An electron in a layer with a magnetic field and Robin walls: local-energy bounds

In effective atomic units, H = −½ d²/dz² + 8z² acts in the 1D continuum region 0 < z < 1, with ∂ψ/∂z = 2ψ at z = 0 and ∂ψ/∂z = 0 at z = 1. A magnetic field B = 4 lies in the plane of the walls, and the momentum along them centres its parabola at z = 0. Bound E, the lowest level, from both sides.

Bounds, including intermediate ones, are rounded outwards (lower ones down, upper ones up). Gaps and shortfalls come from the printed numbers.

Since 8z² ≥ 0, and the lowest level without it is at least 0.5798, E ≥ 0.5798.

Put z = x and write ψ = f(x). On 0 < x < 1,
  Hf = [−f″ + 16x² f]/2.
The boundary conditions are f′(0) = 2f(0) and f′(1) = 0. If f > 0 inside, E lies between the extremes of the local energy e = Hf/f (Barta).

Degree 2 allows:
  f = 1 + 2x − x²,
  f′ = 2 − 2x,
  f″ = −2,
  e = (1 + 8x² + 16x³ − 8x⁴)/(1 + 2x − x²).
Expand both polynomials in x^j(1 − x)^(4 − j):
j | numerator | denominator | ratio
0 | 1 | 1 | 1.00
1 | 4 | 6 | 0.67
2 | 14 | 11 | 1.27
3 | 36 | 8 | 4.50
4 | 17 | 2 | 8.50
The denominators are positive, so f has no other zero and e is a weighted mean of the ratios. Rows 1 and 4, rounded outwards, prove 0.66 ≤ E ≤ 8.50.

Degree 7 does better:
  f = 10 + 20x − 32x² − 23x³ + 37x⁴ + 17x⁵ − 34x⁶ + 12x⁷,
  f′ = 20 − 64x − 69x² + 148x³ + 85x⁴ − 204x⁵ + 84x⁶,
  f″ = −64 − 138x + 444x² + 340x³ − 1020x⁴ + 504x⁵,
  e = (32 + 69x − 142x² − 10x³ + 254x⁴ − 436x⁵ + 296x⁶ + 136x⁷ − 272x⁸ + 96x⁹)/(10 + 20x − 32x² − 23x³ + 37x⁴ + 17x⁵ − 34x⁶ + 12x⁷).
Expand both polynomials in x^j(1 − x)^(9 − j):
j | numerator | denominator | ratio
0 | 32 | 10 | 3.200
1 | 357 | 110 | 3.245
2 | 1562 | 488 | 3.201
3 | 3616 | 1153 | 3.136
4 | 5108 | 1607 | 3.179
5 | 4576 | 1397 | 3.276
6 | 2474 | 784 | 3.156
7 | 900 | 285 | 3.158
8 | 200 | 63 | 3.175
9 | 23 | 7 | 3.286
Rows 3 and 9 prove 3.136 ≤ E ≤ 3.286. Subdivision sharpens that to 3.186 ≤ E ≤ 3.286, with e least near x = 0.77.

The next level is Δ ≈ 6.64 higher. Polynomials fitted to flatten e about a numerical solution's energy, checked exactly, give:
degree | lower | upper | gap/Δ | seconds
4 | 2.84 | 3.72 | 0.13 | 0.008
6 | 3.13 | 3.27 | 0.021 | 0.01
8 | 3.1970 | 3.1995 | 3.8e-4 | 0.01
10 | 3.19816 | 3.19833 | 2.6e-5 | 0.02
13 | 3.1982402 | 3.1982415 | 2.0e-7 | 0.03

At E ≈ 3.198 the eigenfunction's series begins 1 + 2x − 3.20x² − 2.13x³ + 3.04x⁴ + 2.28x⁵, and f/10 begins 1 + 2x − 3.2x² − 2.3x³ + 3.7x⁴ + 1.7x⁵. The printed f of degree 7 has ⟨z⟩ ≈ 0.4155, against 0.4154 for the eigenfunction (both uncertified). Its bounds are 0.015 Δ apart, while its mean energy is only 9.2e-7 Δ above E (from unrounded values). The comparison bound falls short of the best upper bound by 0.39 Δ (potential's minimum).

Local-energy bounds on the same level with ∂ψ/∂z = −σψ at z = 1:
σ | lower | upper
0 | 3.1982 | 3.1983
1 | 3.3643 | 3.3644
10 | 3.7270 | 3.7271
∞ (ψ = 0) | 3.8875 | 3.8876